Spin-polarized electrons in the n = 1 Landau level at ν = 4/5 with Thomas–Fermi repulsion: bounds in the thermodynamic limit

Spin-polarized electrons are restricted to the n = 1 Landau level of the infinite plane, at filling ν = 4/5. In units of the magnetic length ℓ and e²/ℓ, the potential's Fourier transform is 2πf(q)/q with f = q/(2 + q), the level's form factor is F(q) exp(−q²/4) with F = 1 − (1/2) q², and a uniform background cancels the q = 0 term. Bound e, the least energy per particle of a translation-invariant state.

Bounds are rounded outwards (lower ones down, upper ones up). Gaps come from the printed numbers.

A full level has the exchange energy −X, with X = ½∫ f F² exp(−q²/2) dq ≈ 0.1297852 (rounded up), and uniform Hartree–Fock has e₀ = −νX ≈ −0.103828. Fourier components b_G of the local filling add Σ b_G² U(G)/(2ν), where U is the direct minus the exchange potential. These periodic states (the crystals are triangular), averaged over translations, bound e from above. Each shows its first shells with |b_G| > 0.002, with U at the unrounded G, and r collects the other shells and the rounding.
Stripes of wave number 1.25, G ≈ 1.25, 2.50, 3.75: e₀ + (5/8)·[2·0.187²·(−0.040) + 2·0.151²·(−0.024) + 2·0.101²·(−0.014) + r] ≤ −0.106464, with r ≈ −4.1×10⁻⁵.
Hole crystal, G ≈ 1.20, 2.09, 2.41: e₀ + (5/8)·[6·0.139²·(−0.040) + 6·0.067²·(−0.023) + 6·0.047²·(−0.023) + r] ≤ −0.107324, with r ≈ −3.24×10⁻⁵.
Two-hole bubbles, G ≈ 0.85, 1.48, 1.70: e₀ + (5/8)·[6·0.137²·(−0.009) + 6·0.053²·(−0.037) + 6·0.027²·(−0.030) + r] ≤ −0.105, with r ≈ −0.0006.
Three-hole bubbles, G ≈ 0.70, 1.20, 1.39: e₀ + (5/8)·[6·0.136²·0.022 + 6·0.050²·(−0.040) + 6·0.023²·(−0.039) + r] ≤ −0.103, with r ≈ −0.0005.

The pair projector on relative angular momentum m has the Fourier transform 4π L_m(q²) exp(−q²/2), with Laguerre's L_m. A positive-definite interaction costs at least its Hartree energy less its self-energy, which for that projector is ν − (−1)^m per particle. Pairs with even m don't occur, so their energies can be changed freely, and the others can be lowered. So add any pair energies w_m with w_m ≤ 0 for odd m and P(q) = f F² + 2q Σ w_m L_m(q²) ≥ 0 for q ≥ 0. As hole pairs can't be negative, the number of pairs per particle at each odd m is also at least 2(2ν − 1)/ν = 3/2. Then e ≥ −X − (1/5) Σ_even w_m + (3/10) Σ_odd w_m.
With w₀, …, w₄ = −0.0698, −0.00888, −0.05906, −0.00652, 0, Σ w_m L_m(x) = −0.14426 + 0.14656 x − 0.07862 x²/2! + 0.00652 x³/3!, at x = q². An exact root count shows P ≥ 0, with local minima of 2.0×10⁻⁵ at q ≈ 1.33 and 0.00081 at q ≈ 2.75. So e ≥ −0.1297852 + (−1/5)·(−0.12886) + (3/10)·(−0.0154) ≥ −0.108634.
With w₀, …, w₆ = −0.07995, −0.01461, −0.06385, −0.00943, −0.00235, −0.00056, 0, Σ w_m L_m(x) = −0.17075 + 0.1828 x − 0.11184 x²/2! + 0.02443 x³/3! − 0.00515 x⁴/4! + 0.00056 x⁵/5!, at x = q². An exact root count shows P ≥ 0, with local minima of 1.9×10⁻⁵ at q ≈ 1.24, 3.8×10⁻⁵ at q ≈ 2.38 and 0.014 at q ≈ 3.70. So e ≥ −0.1297852 + (−1/5)·(−0.14615) + (3/10)·(−0.0246) ≥ −0.107936.

The table gives nearly the best such bound, with w_m to six places, as more m are used, so its rows are separate certificates that can beat the more coarsely rounded working above. It also describes the dual optimum (uncertified): the rings where P = 0, which carry all its structure factor, and its pairs per particle in each channel, which would be 8/5 without correlations.
m ≤ | e ≥ | gap | first rings, q | pairs, m = 1, 3, … | time
0 | −0.129786 | 643% | – | – | 50 ms
2 | −0.129786 | 643% | – | – | 0.1 s
4 | −0.108629 | 37% | 1.32, 2.75 | 1.50, 1.50 | 0.2 s
6 | −0.107932 | 17% | 1.24, 2.38, 3.71 | 1.50, 1.50, 1.50 | 0.2 s
8 | −0.107864 | 15% | 1.22, 2.27, 3.38 | 1.50, 1.50, 1.50, 1.50 | 0.2 s
12 | −0.107864 | 15% | 1.22, 2.26, 3.37 | 1.50, 1.50, 1.50, 1.51 | 0.4 s
20 | −0.107856 | 15% | 1.21, 2.17, 2.67 | 1.50, 1.50, 1.50, 1.60 | 0.8 s
32 | −0.107853 | 15% | 1.20, 2.05, 2.41 | 1.50, 1.50, 1.50, 1.62 | 2 s
So −0.107853 ≤ e ≤ −0.107324, with the lower bound from the row m ≤ 32, whose own certificate isn't printed. Gaps are shares of e₀ − (−0.107324) = 0.003496, and include the trial state's error.

Other fillings, with m ≤ 20:
ν | e ≥ | e ≤ | best state tried
1/6 | −0.035902 | −0.034837 | electron crystal
1/4 | −0.050444 | −0.046183 | electron crystal
1/3 | −0.061998 | −0.054460 | electron crystal
2/5 | −0.069709 | −0.062562 | two-electron bubbles
1/2 | −0.080879 | −0.073517 | two-electron bubbles